Replacing the long-range repulsion in a C₁₂H₁₀ hydrocarbon with one square and one octagon by a short-range lower bound

The molecule is C₁₂H₁₀, with the SMILES C=CC1=CC=C2C=CC2=CC=C1. Its 12 carbons, numbered in that order, have one π orbital each, and the 13 bonds are 1–2–…–12, 3–12 and 6–9. The Hamiltonian is H = −t Σ hᵢⱼ + U Σ nᵢ↑nᵢ↓ + Σ Vᵢⱼ(nᵢ − 1)(nⱼ − 1), where hᵢⱼ = Σσ (c†ᵢσ cⱼσ + h.c.) hops along a bond. Here t = 2.4 eV and U = 11.26 eV. The geometry is idealized as flat, with bonds of 1.4 Å, regular rings, radial bonds from the rings and 120° angles in the chains; 1–2–3–4 is trans. The last sum has each pair of atoms once. At r Å apart, Vᵢⱼ is Ohno's form U/√(1 + (Ur/14.4)²) rounded to 0.01 eV, which at the shortest distances gives 7.59 eV at 1.40 Å, 6.11 eV at 1.98 Å and 5.42 eV at 2.33 Å.

E₀ is the lowest energy of this finite Pariser–Parr–Pople model with 12 π electrons. How much of the repulsion can a short-range model keep, while staying below it as an operator?

Bounds are rounded outwards (lower ones down, upper ones up), and the uniform repulsion W is rounded down. Errors come from the printed numbers.

Up to one-body terms the repulsion is ½Σᵢⱼ Vᵢⱼnᵢnⱼ, with Vᵢᵢ = U. Some of its rows are:
atom 1: 11.26, 7.59, 5.25, 3.74, 2.81, 2.43, 1.97, 1.95, 2.39, 2.68, 3.45, 4.91
atom 2: 7.59, 11.26, 7.59, 5.42, 3.67, 2.95, 2.31, 2.21, 2.76, 2.95, 3.67, 5.42
atom 3: 5.25, 7.59, 11.26, 7.59, 4.99, 3.98, 2.91, 2.80, 3.72, 3.98, 4.99, 7.59
atom 4: 3.74, 5.42, 7.59, 11.26, 7.59, 4.99, 3.49, 3.09, 3.98, 3.72, 3.98, 4.99
atom 5: 2.81, 3.67, 4.99, 7.59, 11.26, 7.59, 4.99, 3.98, 4.99, 3.98, 3.72, 3.98
atom 6: 2.43, 2.95, 3.98, 4.99, 7.59, 11.26, 7.59, 6.11, 7.59, 4.99, 3.98, 3.72

Put xᵢ = nᵢ − 1, so that Σxᵢ = 0; all eigenvalues below are on such neutral vectors. If V − W is positive semidefinite on them, dropping ½x·(V − W)x can only lower the energy. This is Onsager's argument, and it leaves the repulsion W and a one-body potential. The simpler model's ground state, tried in the full H, also gives an upper bound. A uniform on-site W can be as large as V's least eigenvalue, 1.652 eV, whose charge pattern is (0.06, −0.11, 0.31, −0.26, 0.31, −0.46, 0.22, −0.22, 0.45, −0.30, 0.25, −0.25). With W = 1.65 eV, the dropped term's mean in H's numerical ground state is spread over V's eigenvectors as follows.

eigenvalue v | ⟨x²⟩ along it | ½(v − 1.65)⟨x²⟩
1.652 | 0.7602 | 0.001
1.969 | 0.6103 | 0.097
2.351 | 0.6302 | 0.221
2.897 | 0.5310 | 0.331
3.669 | 0.4896 | 0.494
4.184 | 0.4506 | 0.571
5.645 | 0.3035 | 0.606
6.343 | 0.2516 | 0.590
10.267 | 0.1396 | 0.601
13.105 | 0.1197 | 0.686
21.279 | 0.0724 | 0.711

A small semidefinite program then chooses, for each of three ranges, a W that is positive semidefinite on neutral vectors and makes that mean nearly least, and V − W ⪰ 0 is checked exactly after rounding. The longest-ranged W is not shown. The table has each entry where some W isn't 0.

atom or pair | V | W on-site | W up to one bond
1 | 11.26 | 3.79 | 6.56
2 | 11.26 | 2.52 | 4.61
3 | 11.26 | 0.05 | 3.45
4 | 11.26 | 2.70 | 4.66
5 | 11.26 | 2.26 | 5.14
6 | 11.26 | 0.59 | 3.08
7 | 11.26 | 2.80 | 4.92
8 | 11.26 | 2.83 | 5.13
9 | 11.26 | 0.37 | 3.31
10 | 11.26 | 2.73 | 4.62
11 | 11.26 | 1.51 | 5.35
12 | 11.26 | 2.12 | 4.41
1–2 | 7.59 | 0 | 2.39
2–3 | 7.59 | 0 | 0.91
3–4 | 7.59 | 0 | 0.91
3–12 | 7.59 | 0 | 1.32
4–5 | 7.59 | 0 | 2.16
5–6 | 7.59 | 0 | 1.17
6–7 | 7.59 | 0 | 0.61
6–9 | 7.59 | 0 | 0.79
7–8 | 7.59 | 0 | 2.07
8–9 | 7.59 | 0 | 0.90
9–10 | 7.59 | 0 | 1.09
10–11 | 7.59 | 0 | 2.03
11–12 | 7.59 | 0 | 1.71

Each interacting model's energy is certified by Barta's inequality in Lieb's cone of spin-reflection-positive states, in about 5.6 s. The best determinant found, which breaks spin symmetry with |n↑ − n↓| up to 0.51, gives −24.280 eV, which is 1.792 eV above the last row's upper bound. Errors are measured from that bound, as shares of this correlation energy.

W | largest eigenvalue of V − W | dropped term's mean in H's state | Σ⟨nᵢ↑nᵢ↓⟩ in the simpler model | E₀ ≥ | E₀ ≤ | lower bound's error
none (Hartree) | 21.28 | 8.505 | 3.00 | −36.723 | −23.442 | 594%
uniform on-site | 19.63 | 4.909 | 2.68 | −32.040 | −24.562 | 333%
on-site | 19.31 | 4.210 | 2.58 | −31.191 | −24.776 | 286%
up to one bond | 14.35 | 1.683 | 2.37 | −27.957 | −25.806 | 105%
up to two bonds | 9.96 | 0.806 | 2.27 | −26.941 | −25.996 | 48%
all of V | 0.00 | 0.000 | 2.18 | −26.073 | −26.072 | –

Cutting V off in the fluctuations x, while keeping the one-body potential, isn't safe. Taking U alone or U and the bonds' Vᵢⱼ as W leaves least eigenvalues of −9.61 and −10.69 eV in V − W, and gives energies of about −15.265 and −41.670 eV, the first of which is above E₀.